A correlation in the repulsive lattice gas on the star (3.12.12) lattice

The infinite star (3.12.12) lattice has sites A to F in each cell (x,y). The bonds are A–B, A–C, A–F(0,−1), B–C, B–E(−1,0), C–D, D–E, D–F, E–F and their translates, where a bare letter means cell 0. Each site holds n = 0 or 1 particles. The Boltzmann weight has a factor (1/5)^(nᵢnⱼ) for each bond. Bound ⟨nᵢnⱼ⟩ on sites D and E, averaged over the lattice's symmetries, in any periodic Gibbs state.

Bounds are rounded outwards (lower ones down, upper ones up), and the gaps between them come from the printed numbers.

Averaging over lattice symmetries keeps a state Gibbs. In a Gibbs state any finite set of free sites has Boltzmann probabilities given its boundary (the Dobrushin–Lanford–Ruelle equations), but the boundary's distribution is unknown. So any quantity's average lies between its least and greatest conditional mean, and terms that average to zero by symmetry may be added to it first. The tables give these conditional means, with one boundary state for each distinct row of means, and in each ⟨X⟩ is the wanted average.

Let site 0 = A be free, with the boundary 1 = B, 2 = C, 3 = F(0,−1). Take X = (n₀n₁ + n₀n₂)/2, Y = n₀, V = (n₁ + n₂)/2 and W = n₃. By symmetry ⟨Y⟩ = ⟨V⟩ and ⟨V⟩ = ⟨W⟩.
boundary | odds 0:1 | X | Y | V | W | X + (1/182)(Y − V) − (1/507)(V − W) | X + (1/12)(Y − V) − (1/36)(V − W)
000 | 1:1 | 0 | 1/2 | 0 | 0 | 0.003 | 1/24
001 | 5:1 | 0 | 1/6 | 0 | 1 | 0.003 | 1/24
010 | 5:1 | 1/12 | 1/6 | 1/2 | 0 | 0.081 | 1/24
011 | 25:1 | 1/52 | 1/26 | 1/2 | 1 | 0.018 | −0.005
110 | 25:1 | 1/26 | 1/26 | 1 | 0 | 0.031 | −0.069
111 | 125:1 | 1/126 | 1/126 | 1 | 1 | 19/7644 | −0.075
X + (1/182)(Y − V) − (1/507)(V − W) is least at 111, so ⟨X⟩ ≥ 19/7644. X + (1/12)(Y − V) − (1/36)(V − W) is greatest at 000, 001 and 010, so ⟨X⟩ ≤ 1/24.

Let sites 0 = F(0,−1) and 1 = A be free, with the boundary 2 = D(0,−1), 3 = E(0,−1), 4 = B, 5 = C. Take X = (n₀n₂ + n₀n₃ + n₁n₄ + n₁n₅)/4, Y = (n₀ + n₁)/2, V = (n₂ + n₃ + n₄ + n₅)/4 and W = (n₂n₃ + n₄n₅)/2. By symmetry ⟨Y⟩ = ⟨V⟩ and ⟨X⟩ = ⟨W⟩.
boundary | odds 00:01:10:11 | X | Y | V | W | X + (5/46)(Y − V) − (1/10)(X − W) | X + (4/43)(Y − V) − (3/35)(X − W)
0000 | 5:5:5:1 | 0 | 3/8 | 0 | 0 | 0.041 | 3/86
0001 | 25:5:25:1 | 3/112 | 2/7 | 1/4 | 0 | 103/3680 | 0.028
0011 | 125:5:125:1 | 3/256 | 33/128 | 1/2 | 1/2 | 0.034 | 0.031
0101 | 125:25:25:1 | 13/176 | 13/88 | 1/2 | 0 | 0.028 | 0.0348
0111 | 625:25:125:1 | 89/1552 | 19/194 | 3/4 | 1/2 | 0.031 | 0.0346
1111 | 3125:125:125:1 | 63/1688 | 63/1688 | 1 | 1 | 0.029 | 0.030
X + (5/46)(Y − V) − (1/10)(X − W) is least at 0001, so ⟨X⟩ ≥ 103/3680. X + (4/43)(Y − V) − (3/35)(X − W) is greatest at 0000, so ⟨X⟩ ≤ 3/86.

Let sites 0 = A, 1 = B and 2 = C be free, with the boundary 3 = F(0,−1), 4 = E(−1,0), 5 = D. Take X = (n₀n₁ + n₀n₂ + n₁n₂)/3, Y = (n₀ + n₁ + n₂)/3 and V = (n₃ + n₄ + n₅)/3. By symmetry ⟨Y⟩ = ⟨V⟩.
boundary | X | Y | V | X − (1/21)(Y − V) | X − (3/88)(Y − V)
000 | 13/288 | 11/36 | 0 | 0.031 | 5/144
001 | 89/3264 | 9/34 | 1/3 | 299/9792 | 0.030
011 | 0.0119 | 154/729 | 2/3 | 0.034 | 0.027
111 | 0.00497 | 0.13304 | 1 | 0.046 | 0.0345
X − (1/21)(Y − V) is least at 001, so ⟨X⟩ ≥ 299/9792. X − (3/88)(Y − V) is greatest at 000, so ⟨X⟩ ≤ 5/144.

Using every such identity gives a linear program for the boundary states' probabilities. Each row below adds one set of free sites, which replaces any that it contains. Gaps are relative to |⟨nᵢnⱼ⟩|, which is 0.0313 at the last row's midpoint.
region added | unknowns | ⟨nᵢnⱼ⟩ ≥ | ⟨nᵢnⱼ⟩ ≤ | gap | time
each single site | 6 | 0.025 | 0.038 | 42% | <0.01 s
A, B | 6 | 0.0303 | 0.0347 | 14% | <0.01 s
F(0,−1), A | 13 | 0.0303 | 0.0347 | 14% | <0.01 s
A, B, C | 11 | 0.0306 | 0.0347 | 13% | <0.01 s
E(−1,0), A, B | 20 | 0.0308 | 0.0319 | 3.5% | 0.02 s
A, B, C, D | 10 | 0.03083 | 0.03157 | 2.4% | <0.01 s
D(−1,0), E(−1,0), A, B, C | 16 | 0.03123 | 0.03148 | 0.80% | 0.02 s
D(−1,0), E(−1,0), F(−1,0), A, B, C | 7 | 0.03123 | 0.03148 | 0.80% | <0.01 s
D(0,−1), E(0,−1), F(0,−1), A(1,−1), B(1,−1), C(1,−1), A | 32 | 0.031274 | 0.031338 | 0.20% | 0.07 s
E(0,−1), F(0,−1), A(1,−1), B(1,−1), C(1,−1), A, B, C | 52 | 0.031309 | 0.031331 | 0.070% | 0.2 s

In row 10, the range is [0.0227, 0.0470] from one region and its own symmetries alone, [0.0312, 0.0314] with identities between single sites and [0.0313, 0.0314] with those between pairs. The largest shifts, in total variation, that each neighbour alone can cause in a site's distribution sum to as much as 3×1/3 = 1.00, so Dobrushin's criterion does not apply. With the weight (1/5)^(nᵢnⱼ) changed to w^(nᵢnⱼ), row 10 gives [0.0104, 0.0105] at w = 1/15, [0.0195, 0.0196] at w = 1/8, [0.0538, 0.0539] at w = 1/3 and [0.0873, 0.0874] at w = 1/2.